Testing a trial state with one node for a Morse-like well

(a) A particle on the line has H = −d²/dx² + V with V = (1/2)e^(−3x) + e^(−2x) − 6e^(−x) (ħ²/2m = 1). E₀ < E₁ < … are its levels. Put y = e^(−x) > 0, so that y′ = −y and V = y³/2 + y² − 6y. The state ψ = (y − 3/4)φ with φ = y² e^(−2y) has as many nodes as the eigenfunction of E₁, and mean energy C. Prove or refute the claim E₁ ≤ C.
(b) As in (a), with V = (1/2)e^(−3x) + e^(−2x) − 10e^(−x) (which becomes y³/2 + y² − 10y), ψ = (y − 4/3)φ and φ = y³ e^(−2y).
(c) As in (a), with V = (1/2)e^(−3x) + e^(−2x) − 16e^(−x) (which becomes y³/2 + y² − 16y), ψ = (y − 2)φ and φ = y⁵ e^(−2y).

Bounds are rounded outwards (lower ones down, upper ones up), and C is rounded towards E₁. Gaps and percentages come from the rounded numbers as printed.

(a) The variational principle covers the trial state only if it is orthogonal to the exact lowest state. Here ψ′/φ = 2y² − 9y/2 + 3/2. Averaging over the normalized φ², ⟨yⁿ⁺¹⟩/⟨yⁿ⟩ = (n + 4)/4, so ⟨y⟩ = 1, ⟨y²⟩ = 5/4, ⟨y³⟩ = 15/8, ⟨y⁴⟩ = 105/32 and ⟨y⁵⟩ = 105/16. Then
  norm = ⟨y² − 3y/2 + 9/16⟩ = 5/4 − 3/2 + 9/16 = 5/16
  kinetic = ⟨4y⁴ − 18y³ + 105y²/4 − 27y/2 + 9/4⟩ = 105/8 − 135/4 + 525/16 − 27/2 + 9/4 = 15/16
  potential = ⟨y⁵/2 + y⁴/4 − 231y³/32 + 153y²/16 − 27y/8⟩ = 105/32 + 105/128 − 3465/256 + 765/64 − 27/8 = −219/256
so C = (15/16 − 219/256)/(5/16) = 21/80 = 0.2625.

The Morse potential V₀ = 625y²/256 − 225y/32 has levels eₙ = −(7/4 − n)² for n < 7/4, and a continuum from 0. Since
  V − V₀ + 1/50 = y³/2 − 369y²/256 + 33y/32 + 1/50 = (1/2)y(y − 29/20)² + (1/200)(y − 2)² + 23y²/6400 ≥ 0
min–max gives E₁ ≥ −9/16 − 1/50 = −233/400.

A second Ritz value is always an upper bound. Take φ = y^(2/3) e^(−5y/3) and the orthogonal χ = (y − 2/5)φ. Matrix elements are taken as (g, Hh) = ∫(g′h′ + Vgh). Averaging over the normalized φ², ⟨yⁿ⁺¹⟩/⟨yⁿ⟩ = (3n + 4)/10, so ⟨y⟩ = 2/5, ⟨y²⟩ = 7/25, ⟨y³⟩ = 7/25, ⟨y⁴⟩ = 91/250 and ⟨y⁵⟩ = 364/625. Then
  (φ, Hφ) = ⟨y³/2 + 34y²/9 − 74y/9 + 4/9⟩ = 7/50 + 238/225 − 148/45 + 4/9 = −247/150
  (φ, Hχ) = ⟨y⁴/2 + 161y³/45 − 57y²/5 + 22y/5 − 8/45⟩ = 91/500 + 1127/1125 − 399/125 + 44/25 − 8/45 = −213/500
  (χ, Hχ) = ⟨y⁵/2 + 152y⁴/45 − 3262y³/225 + 847y²/75 − 496y/225 + 16/225⟩ = 182/625 + 6916/5625 − 22834/5625 + 5929/1875 − 992/1125 + 16/225 = −117/625
  ‖χ‖² = ⟨y² − 4y/5 + 4/25⟩ = 7/25 − 8/25 + 4/25 = 3/25
The Ritz values solve (E + 247/150)(E + 39/25) = 15123/10000, so E₀ ≤ −481/300 − √((13/300)² + 15123/10000) < −2.8338 and E₁ ≤ −481/300 + √((13/300)² + 15123/10000) < −0.3728. That is less than C, so the claim is true here.

So −0.5825 ≤ E₁ ≤ −0.3728, a gap of 8.5% of the spacing E₁ − E₀ (2.47). Numerically (uncertified) E₁ ≈ −0.37837. On the same scale the lower bound misses it by 8.3%, and the upper by 0.23%.

(b) Here ψ′/φ = 2y² − 20y/3 + 4. Averaging over the normalized φ², ⟨yⁿ⁺¹⟩/⟨yⁿ⟩ = (n + 6)/4, so ⟨y⟩ = 3/2, ⟨y²⟩ = 21/8, ⟨y³⟩ = 21/4, ⟨y⁴⟩ = 189/16 and ⟨y⁵⟩ = 945/32. Then
  norm = ⟨y² − 8y/3 + 16/9⟩ = 21/8 − 4 + 16/9 = 29/72
  kinetic = ⟨4y⁴ − 80y³/3 + 544y²/9 − 160y/3 + 16⟩ = 189/4 − 140 + 476/3 − 80 + 16 = 23/12
  potential = ⟨y⁵/2 − y⁴/3 − 106y³/9 + 256y²/9 − 160y/9⟩ = 945/64 − 63/16 − 371/6 + 224/3 − 80/3 = −577/192
so C = (23/12 − 577/192)/(29/72) = −627/232 > −2.71.

Let ξ = P exp(−∫W dx) have one node. States that vanish at ξ's node form a subspace of codimension one, on which Barta's argument works on each side, so E₁ ≥ inf U with U = Hξ/ξ = V + W′ − W² + (2WP′ − P″)/P. W is chosen to cancel the pole, and primes mean d/dx. Take P = y − 3/2 and W = 2 − 5y/3. Then
  2WP′ − P″ = 10y²/3 − 5y = (10y/3)(y − 3/2)
  V + W′ − W² = y³/2 − 16y²/9 − 5y/3 − 4
  U = y³/2 − 16y²/9 + 5y/3 − 4
  U + 4 = y³/2 − 16y²/9 + 5y/3 = (1/2)y(y − 16/9)² + 7y/81 ≥ 0
so E₁ ≥ −4.

Take φ = y² e^(−2y) and the orthogonal χ = (y − 1)φ. Averaging over the normalized φ², ⟨yⁿ⁺¹⟩/⟨yⁿ⟩ = (n + 4)/4, so ⟨y⟩ = 1, ⟨y²⟩ = 5/4, ⟨y³⟩ = 15/8, ⟨y⁴⟩ = 105/32 and ⟨y⁵⟩ = 105/16. Then
  (φ, Hφ) = ⟨y³/2 + 5y² − 18y + 4⟩ = 15/16 + 25/4 − 18 + 4 = −109/16
  (φ, Hχ) = ⟨y⁴/2 + 9y³/2 − 25y² + 24y − 4⟩ = 105/64 + 135/16 − 125/4 + 24 − 4 = −75/64
  (χ, Hχ) = ⟨y⁵/2 + 4y⁴ − 63y³/2 + 54y² − 30y + 4⟩ = 105/32 + 105/8 − 945/16 + 135/2 − 30 + 4 = −37/32
  ‖χ‖² = ⟨y² − 2y + 1⟩ = 5/4 − 2 + 1 = 1/4
The Ritz values solve (E + 109/16)(E + 37/8) = 5625/1024, so E₀ ≤ −183/32 − √((35/32)² + 5625/1024) < −8.30 and E₁ ≤ −183/32 + √((35/32)² + 5625/1024) < −3.13. That is less than C, so the claim is true here.

So −4.00 ≤ E₁ ≤ −3.13, a gap of 17% of the spacing E₁ − E₀ (5.17). Numerically (uncertified) E₁ ≈ −3.178. On the same scale the lower bound misses it by 16%, and the upper by 0.93%.

(c) Here ψ′/φ = 2y² − 10y + 10. Averaging over the normalized φ², ⟨yⁿ⁺¹⟩/⟨yⁿ⟩ = (n + 10)/4, so ⟨y⟩ = 5/2, ⟨y²⟩ = 55/8, ⟨y³⟩ = 165/8, ⟨y⁴⟩ = 2145/32 and ⟨y⁵⟩ = 15015/64. Then
  norm = ⟨y² − 4y + 4⟩ = 55/8 − 10 + 4 = 7/8
  kinetic = ⟨4y⁴ − 40y³ + 140y² − 200y + 100⟩ = 2145/8 − 825 + 1925/2 − 500 + 100 = 45/8
  potential = ⟨y⁵/2 − y⁴ − 18y³ + 68y² − 64y⟩ = 15015/128 − 2145/32 − 1485/4 + 935/2 − 160 = −1725/128
so C = (45/8 − 1725/128)/(7/8) = −1005/112 > −8.974.

The Morse potential V₀ = 4y² − 41y/2 has levels eₙ = −(37/8 − n)² for n < 37/8, and a continuum from 0. Since
  V − V₀ = y³/2 − 3y² + 9y/2 = (1/2)y(y − 3)² ≥ 0
min–max gives E₁ ≥ −841/64.

Take φ = y^(7/2) e^(−2y) and the orthogonal χ = (y − 7/4)φ. Averaging over the normalized φ², ⟨yⁿ⁺¹⟩/⟨yⁿ⟩ = (n + 7)/4, so ⟨y⟩ = 7/4, ⟨y²⟩ = 7/2, ⟨y³⟩ = 63/8, ⟨y⁴⟩ = 315/16 and ⟨y⁵⟩ = 3465/64. Then
  (φ, Hφ) = ⟨y³/2 + 5y² − 30y + 49/4⟩ = 63/16 + 35/2 − 105/2 + 49/4 = −301/16
  (φ, Hχ) = ⟨y⁴/2 + 33y³/8 − 163y²/4 + 273y/4 − 343/16⟩ = 315/32 + 2079/64 − 1141/8 + 1911/16 − 343/16 = −147/64
  (χ, Hχ) = ⟨y⁵/2 + 13y⁴/4 − 1599y³/32 + 2361y²/16 − 147y + 2401/64⟩ = 3465/128 + 4095/64 − 100737/256 + 16527/32 − 1029/4 + 2401/64 = −1463/256
  ‖χ‖² = ⟨y² − 7y/2 + 49/16⟩ = 7/2 − 49/8 + 49/16 = 7/16
The Ritz values solve (E + 301/16)(E + 209/16) = 3087/256, so E₀ ≤ −255/16 − √((23/8)² + 3087/256) < −20.445 and E₁ ≤ −255/16 + √((23/8)² + 3087/256) < −11.429. That is less than C, so the claim is true here.

So −13.141 ≤ E₁ ≤ −11.429, a gap of 19% of the spacing E₁ − E₀ (8.97). Numerically (uncertified) E₁ ≈ −11.5013. On the same scale the lower bound misses it by 18%, and the upper by 0.81%.